Delsarte–Yudin and Cohn–Woo three-point bounds for 15 particles on the sphere S² with the logarithmic repulsion −ln r

N = 15 classical particles lie on the unit sphere in ℝ³, and r is the chord between two. The energy E sums −ln r over all 105 pairs, and E₀ is its minimum.

Bounds are rounded outwards (lower ones down, upper ones up). The percentages that pairs and triples leave or close come from the printed bounds.

With t = x·y = 1 − r²/2, a pair has f(t) = −½ ln(2 − 2t). The zonal polynomials of S² are P₁ = t, P₂ = (3t² − 1)/2, P₃ = (5t³ − 3t)/2, P₄ = (35t⁴ − 30t² + 3)/8, P₅ = (63t⁵ − 70t³ + 15t)/8, P₆ = (231t⁶ − 315t⁴ + 105t² − 5)/16, … By the addition theorem, each structure factor S_k = 1 + (2/15) Σ_pairs P_k(t) is a sum of squares. For h = Σ c_k P_k,
E = 112.5 c₀ − 7.5 h(1) + Σ_pairs (f − h) + 7.5 Σ_(k≥1) c_k S_k,
so E₀ ≥ 112.5 c₀ − 7.5 h(1) if h ≤ f and c₁, c₂, … ≥ 0.

Where should h touch f? The uniform moments are ⟨t^j⟩ = 0, 1/3, 0, 1/5, 0, 1/7, … If S₁ to S_m vanished, a particle's 14 partners would have Σ t^j = 15⟨t^j⟩ − 1 = −1, 4, −1, 2, −1, 8/7, … up to j = m. Rule m, the Gauss or Radau quadrature for these sums, puts w partners at each root t of a polynomial. As f's derivatives are nonnegative, its Hermite interpolant there is an h ≤ f. Each has c_k ≥ 0, and proves E₀ ≥ 7.5 Σ w f. The last column is the rule's own 1 + Σ w P_(m+1)(t), which no real configuration can make negative. All entries are calculated from the unrounded t and w.
m | polynomial | t (w) | f(t) | lower bound | S_(m+1)
1 | 14t + 1 | −1/14 (14) | −0.3811 | −40.02 | −5.9
2 | (t + 1)(13t − 3) | −1 (3.44), 3/13 (10.56) | −0.6931, −0.2154 | −34.94 | −5.8
3 | 11t² + 2t − 3 | −0.621 (6.74), 0.439 (7.26) | −0.5881, −0.05740 | −32.865 | −3.2
4 | (t + 1)(15t² − 2t − 3) | −1 (1.43), −0.385 (6.74), 0.519 (5.83) | −0.6931, −0.5096, 0.01919 | −32.343 | −2.1
5 | 10t³ + 5t² − 4t − 1 | −0.836 (3.1), −0.217 (5.76), 0.552 (5.14) | −0.6502, −0.4447, 0.05517 | −32.2042 | 0.83
At m = 6, the rule has a root outside (−1, 1). Rule 5 has S₇ = 5.4, S₈ = 0.34, S₉ = −1.3, S₁₀ = 1.2, S₁₁ = 0.32. Imposing S_k ≥ 0 up to k = 20 gives −32.1933.

For an explicit h of degree 5, round the nodes to −0.85, −0.85, −0.2, −0.2, 0.55, 0.55 (doubled where h is tangent). Calculated unrounded and shown to 6 decimals, f's divided differences are
order 0: −0.654166, −0.654166, −0.437734, −0.437734, 0.05268, 0.05268
order 1: 0.27027, 0.332972, 0.416667, 0.653886, 1.111111
order 2: 0.096465, 0.12876, 0.316293, 0.609633
order 3: 0.049686, 0.133952, 0.391121
order 4: 0.06019, 0.183692
order 5: 0.088216
h = −0.654166 + 0.27027(t + 0.85) + 0.096465(t + 0.85)² + 0.049686(t + 0.85)²(t + 0.2) + 0.06019(t + 0.85)²(t + 0.2)² + 0.088216(t + 0.85)²(t + 0.2)²(t − 0.55)
= −0.347224 + 0.493767t + 0.239196t² + 0.201447t³ + 0.196925t⁴ + 0.088216t⁵
= −0.228107 + 0.652442 P₁ + 0.271993 P₂ + 0.119786 P₃ + 0.045011 P₄ + 0.011202 P₅.
Here f − h = (t + 0.85)²(t + 0.2)²(t − 0.55)² f⁽⁶⁾(ξ)/720 ≥ 0, h(1) = 0.872327 and E₀ ≥ −32.205.

Could real particles follow rule 5? Call its shells A, B, C. The polynomials ℓ_a = Σ ℓ_ak P_k that are 1 on shell a and 0 on the others are 0.2488 − 0.3907 P₁ + 0.7764 P₂, 0.2691 − 0.5953 P₁ − 1.4011 P₂, 0.4821 + 0.986 P₁ + 0.6247 P₂. Sums of their products would be uniform averages, so a pair in shell c, at t, would carry 15 Σ ℓ_ak ℓ_bk P_k(t)/n_k − ℓ_a(1)δ_bc − ℓ_b(1)δ_ac triangles with the other sides a and b, where n_k = 1, 3, 5 counts harmonics. The table uses the unrounded t and ℓ, and takes each triangle on one of its sides.
ab on c | Gram determinant | count
AA on A | −2.261 | 0.011
AB on A | −0.746 | −0.025
AC on A | 0.07 | 2.112
BB on A | 0.129 | 2.828
BC on A | 0.15 | 2.962
CC on A | −0.818 | 0.065
BB on B | 0.839 | 1.627
BC on B | 0.653 | 1.617
CC on B | 0.211 | 1.929
CC on C | 0.422 | 1.935
The count is negative for AB on A. The count is positive, although a negative determinant forbids the triangle, for AA on A and CC on A.

For three distinct particles x, y, z let u = x·y, v = x·z, p = y·z − uv and q = (1 − u²)(1 − v²). The zonal polynomials of the azimuths about x become Q₀ = 1, Q₁ = p, Q₂ = 2p² − q, Q₃ = 4p³ − 3pq, Q₄ = 8p⁴ − 8p²q + q², Q₅ = 16p⁵ − 20p³q + 5pq², … Averaged over triples, M_k[i, j] = 13⟨u^i v^j Q_k⟩ + ⟨u^(i+j) (1 − u²)^k⟩ is positive semidefinite, by the same addition theorem, and the Gram determinant requires q ≥ p². A semidefinite program adds this up to total degree D, and interval arithmetic verifies its bound.
D | moments | nearest shells t (w) with w > 0.06, uncertified | lower bound | seconds
10 | 66 | …, −0.54 (0.6), −0.32 (2.9), −0.11 (2.3), −0.04 (0.6), 0.56 (5) | no gain | 0.6
12 | 101 | …, −0.36 (2.7), −0.13 (3.3), 0.26 (0.2), 0.55 (4.1), 0.61 (0.8) | −32.1859 | 0.6
14 | 146 | …, −0.36 (2.7), −0.13 (3.2), 0.39 (0.7), 0.56 (4.3), 0.67 (0.2) | −32.1776 | 2.4
16 | 203 | …, −0.2 (3.7), 0.03 (0.6), 0.44 (1.4), 0.58 (3.6), 0.67 (0.2) | −32.1655 | 13

The best of 1000 numerical descents has, numerically, the point group D3, 3 kinds of site (6 + 6 + 3) and the Delaunay coordinations 5 (×12), 6 (×3), with t from −0.91 to 0.656. Its verified energy gives −32.1655 ≤ E₀ ≤ −32.1478. Random positions average −20.28, so the correlation energy (the amount that the upper bound saves) is 11.87. Pairs alone leave 0.38% of the correlation energy. Triples close 0% of that at D = 10, 16.3% at D = 12, 34.5% at D = 14 and 61.1% at D = 16, leaving 0.15%.

At D = 16 the gain over pairs (uncertified) falls to 7% without M₁, 30% without M₂, 24% without M₃, 58% without M₄ and 64% without M₅. It stays above 95% without any one of q ≥ p² and M₀. These tests don't cover the other constraints. S₁ to S₉ are 0, 0.00073, 0.00053, 0.0053, 0.0044, 1.5, 3.9, 0.40, 0.23 in the relaxed optimum (where 0 means under 10⁻⁴) and 0, 0.00065, 0.0059, 0.031, 8.0×10⁻⁵, 1.5, 3.8, 0.38, 0.18 in the trial. On the trial, the certificate's slack comes from penalized triangles (35%), M₁ (14%), M₃ (13%), M₂ (11%), M₄ (10%), M₅ (9%), M₀ (7%) and smaller terms (1%). No pair's slack can exceed the gap, so interval bounds on it show that a ground state has every r ≥ 0.43.